The quantum defect of the 1s ns series around a charge 12 with an inner muon

In atomic units and in the continuum, with a fixed centre, H = p₁²/414 + p₂²/2 − 12/r₁ − 12/r₂ + 1/r₁₂. Write its levels with L = 0 and even parity as −14904 + εₙ, for n = 1, 2, …, and bound εₙ.

Final and intermediate bounds are rounded outwards (lower ones down, upper ones up), with their coefficients rounded in the safe direction. Gaps come from the printed bounds.

1. Projection. Let P put particle 1 in e^(−2484r), at −14904. States orthogonal to P lie above −3726 − 72 = −3798 even without repulsion. As ⟨r₁²⟩ = 1/2056752 ≤ 0.000698², Pr₁₂P ≤ √(r² + 0.000698²)P, with r = r₂. By Cauchy–Schwarz 1/r₁₂ ≥ P(Pr₁₂P)⁻¹P, so the εₙ lie above the s levels of V = −12/r + 1/√(r² + 0.000698²).

2. Tangents. With y = r/0.000698, the repulsion is 0.000698f(y)/r², where f = y²/√(1 + y²). Its slope y(y² + 2)/(1 + y²)^(3/2) rises until y = √2 and then stays above 1, so f lies above its tangents of slope at most 1, whose coefficients are rounded down here. Each gives a Coulomb potential with a 1/r² term, which is solved by lowering ℓ and n by some δ. The rows include the best of six tangents tried.
At y = 8/15, the line 0.836y − 0.196 gives V ≥ −11.164/r − 0.000137/r², δ = 0.5 − √(0.5² − 0.000274) ≤ 0.000275 and ε₁ ≥ −11.164²/(2·0.999725²) ≥ −62.3518.
At y = 3/4, the line 0.984y − 0.288 gives V ≥ −11.016/r − 0.000202/r², δ = 0.5 − √(0.5² − 0.000404) ≤ 0.000405 and ε₁ ≥ −11.016²/(2·0.999595²) ≥ −60.7254.
At y² = (√5 − 1)/2, the line y − 0.301 gives V ≥ −11/r − 0.000211/r², δ = 0.5 − √(0.5² − 0.000422) ≤ 0.000423 and ε₁ ≥ −11²/(2·0.999577²) ≥ −60.5513.

3. Trial states. The cloud of e^(−2484r) has the potential 1/r − (2484 + 1/r)e^(−4968r) < 1/r. So outer orbitals of charge 11 give εₙ ≤ −121/(2n²), by min–max. For e^(−11r) the exponential term takes off a further (11/2495)³·(2484 + 2495) ≥ 0.00042, so ε₁ ≤ −121/2 − 0.00042 ≤ −60.5004.

Result: −60.5513 ≤ ε₁ ≤ −60.5004. Relative to the fully screened binding energy, 121/2, the gaps are 3.1% (slope 0.836), 0.37% (slope 0.984) and 0.084% (slope 1). Higher up, with the best of these lines each time:
−15.1314 ≤ −11²/(2·1.999577²) ≤ ε₂ ≤ −121/8 = −15.125
−6.7242 ≤ −11²/(2·2.999577²) ≤ ε₃ ≤ −121/18 ≤ −6.7222
−2.42041 ≤ −11²/(2·4.999577²) ≤ ε₅ ≤ −121/50 = −2.42
−0.1512564 ≤ −11²/(2·19.999577²) ≤ ε₂₀ ≤ −121/800 = −0.15125
Every member's quantum defect lies between 0 and 0.000423.